Critical couplings of the tail 1/r⁴ + 4/r⁸ outside a hard core, from Birman–Schwinger traces

In the continuum in three dimensions, H = −∇² − g v(r) (ħ = 1, mass ½), with v(r) = 1/r⁴ + 4/r⁸ outside a hard core at r = 1, where the wavefunction vanishes. Bound states with ℓ = 0 appear at couplings g₁ < g₂ < …. Bound the first two from the sums Tₙ = Σⱼ gⱼ⁻ⁿ, then repeat for ℓ = 1 and for ℓ = 2.

Bounds are rounded outwards (lower ones down, upper ones up). Percentages come from the printed numbers.

At zero energy the decaying radial function is f/r, with f″ = −g v f and f(∞) = 1. It fits the core when the Jost function D(g) = f(1) vanishes. In f = Σ(−g)ⁿfₙ, with f₀ = 1, the step from v fₙ to fₙ₊₁ turns r^(−p) into r^(2−p)/((p − 2)(p − 1)). With D = Σ(−g)ⁿdₙ:

v f₀ = 1/r⁴ + 4/r⁸
f₁ = 1/(6r²) + 2/(21r⁶)
d₁ = 1/6 + 2/21 = 11/42 ≈ 0.2619048
v f₁ = 1/(6r⁶) + 16/(21r¹⁰) + 8/(21r¹⁴)
f₂ = 1/(120r⁴) + 2/(189r⁸) + 2/(819r¹²)
d₂ = 1/120 + 2/189 + 2/819 = 2099/98280 ≈ 0.02135735
v f₂ = 1/(120r⁸) + 83/(1890r¹²) + 110/(2457r¹⁶) + 8/(819r²⁰)
f₃ = 1/(5040r⁶) + 83/(207900r¹⁰) + 11/(51597r¹⁴) + 4/(140049r¹⁸)
d₃ = 1/5040 + 83/207900 + 11/51597 + 4/140049 ≈ 0.0008393952
d₄ ≈ 0.00001934603, d₅ ≈ 2.926495×10⁻⁷, d₆ ≈ 3.126552×10⁻⁹

Decimals are shown rounded, and later steps use unrounded values. D is the determinant Π(1 − g/gⱼ) of a positive kernel, so T₁ = d₁, T₂ = d₁T₁ − 2d₂, and so on by Newton's identities:

T₂ = 121/1764 − 2099/49140 = 4451/171990 ≈ 0.02587941
T₃ = 48961/7223580 − 23089/4127760 + 1206913/479278800 = 179161/48388725 ≈ 0.003702536
T₄ ≈ 0.00096971183 − 0.00055271556 + 0.00021984161 − 0.00007738413 ≈ 0.0005594538
T₅ ≈ 0.00008556674, T₆ ≈ 0.00001312700

Positivity means Tₙ^(−1/n) < g₁ < Tₙ₋₁/Tₙ. By Bonferroni's inequalities, the first zero of D cut off at order n is a lower bound for odd n and an upper one for even n. A validated node count gives 6.511302 < g₁ < 6.511303, and brackets give each printed bound's relative error, from the middle of that interval.

n | Tₙ^(−1/n) | Tₙ₋₁/Tₙ | zero at order n
1 | 3.81 (41%) | none | 3.81 (41%)
2 | 6.21 (4.6%) | 10.13 (56%) | none
3 | 6.463 (0.74%) | 6.99 (7.4%) | 6.16 (5.4%)
4 | 6.5021 (0.14%) | 6.62 (1.7%) | 6.558 (0.72%)
5 | 6.5093 (0.031%) | 6.539 (0.43%) | 6.5081 (0.049%)
6 | 6.51087 (0.0066%) | 6.5184 (0.11%) | 6.51147 (0.0026%)

Four traces also define a 2×2 Ritz problem, (T₁ − gT₂)(T₃ − gT₄) = (T₂ − gT₃)², or g² − 65.88715g + 389.7912 = 0. Its roots G₁ ≈ 6.57147 and G₂ ≈ 59.316 give g₁ ≤ 6.572, 1.8 times closer than T₃/T₄, and g₂ ≤ 59.4. Taking G₂⁻⁴ ≈ 8.08×10⁻⁸ out of T₄ raises that trace's bound from 6.50217 to g₁ ≥ 6.50241, which removes 2.6% of its error. Taking G₁⁻² ≈ 0.023157 out of T₂ gives g₂ ≥ 19.1, which is 21% below the node count's g₂ ≈ 24.046.

For ℓ = 1, the divisor is (p − 2)(p + 1):
v f₀ = 1/r⁴ + 4/r⁸
f₁ = 1/(10r²) + 2/(27r⁶)
d₁ = 1/10 + 2/27 = 47/270 ≈ 0.1740741
v f₁ = 1/(10r⁶) + 64/(135r¹⁰) + 8/(27r¹⁴)
f₂ = 1/(280r⁴) + 8/(1485r⁸) + 2/(1215r¹²)
d₂ = 1/280 + 8/1485 + 2/1215 = 7937/748440 ≈ 0.01060472
v f₂ = 1/(280r⁸) + 409/(20790r¹²) + 62/(2673r¹⁶) + 8/(1215r²⁰)
f₃ = 1/(15120r⁶) + 409/(2702700r¹⁰) + 31/(318087r¹⁴) + 4/(229635r¹⁸)
d₃ = 1/15120 + 409/2702700 + 31/318087 + 4/229635 ≈ 0.0003323443
d₄ ≈ 6.366630×10⁻⁶
T₂ = 2209/72900 − 7937/374220 = 25519/2806650 ≈ 0.009092334
T₃ = 1199393/757795500 − 373039/202078800 + 14842301/14886471600 ≈ 0.0007337649
T₄ ≈ 0.00012772945 − 0.00009642170 + 0.00005785252 − 0.00002546652 ≈ 0.00006369375
Then g² − 108.4591g + 1106.719 = 0, so 11.194 ≤ g₁ ≤ 11.41 and, from T₂, 26.7 ≤ g₂ ≤ 97.1.

For ℓ = 2, the divisor is (p − 2)(p + 3):
v f₀ = 1/r⁴ + 4/r⁸
f₁ = 1/(14r²) + 2/(33r⁶)
d₁ = 1/14 + 2/33 = 61/462 ≈ 0.1320346
v f₁ = 1/(14r⁶) + 80/(231r¹⁰) + 8/(33r¹⁴)
f₂ = 1/(504r⁴) + 10/(3003r⁸) + 2/(1683r¹²)
d₂ = 1/504 + 10/3003 + 2/1683 = 7967/1225224 ≈ 0.006502484
v f₂ = 1/(504r⁸) + 29/(2574r¹²) + 202/(13923r¹⁶) + 8/(1683r²⁰)
f₃ = 1/(33264r⁶) + 29/(386100r¹⁰) + 101/(1851759r¹⁴) + 4/(348381r¹⁸)
d₃ = 1/33264 + 29/386100 + 101/1851759 + 4/348381 ≈ 0.0001711970
d₄ ≈ 2.828500×10⁻⁶
T₂ = 3721/213444 − 7967/612612 = 104441/23585562 ≈ 0.004428175
T₃ = 6370901/10896529644 − 485987/566053488 + 288737833/562194032400 ≈ 0.0002397104
T₄ ≈ 0.000031650075 − 0.000028794140 + 0.000022603936 − 0.000011313999 ≈ 0.00001414587
Then g² − 155.6702g + 2324.889 = 0, so 16.306 ≤ g₁ ≤ 16.74 and, from T₂, 34.1 ≤ g₂ ≤ 139.0.

In these two cases node counts give g₁ ≈ 11.225 and 16.373, and g₂ ≈ 35.221 and 46.603, so g₂/g₁ goes from 3.69 to 3.14 and 2.85. Bargmann's 1/T₁ now falls short of g₁ by 49% and 54%, and T₂^(−1/2) by 6.6% and 8.2%. Since 16.74 < 19.1, the first ℓ = 2 level binds before the second ℓ = 0 level.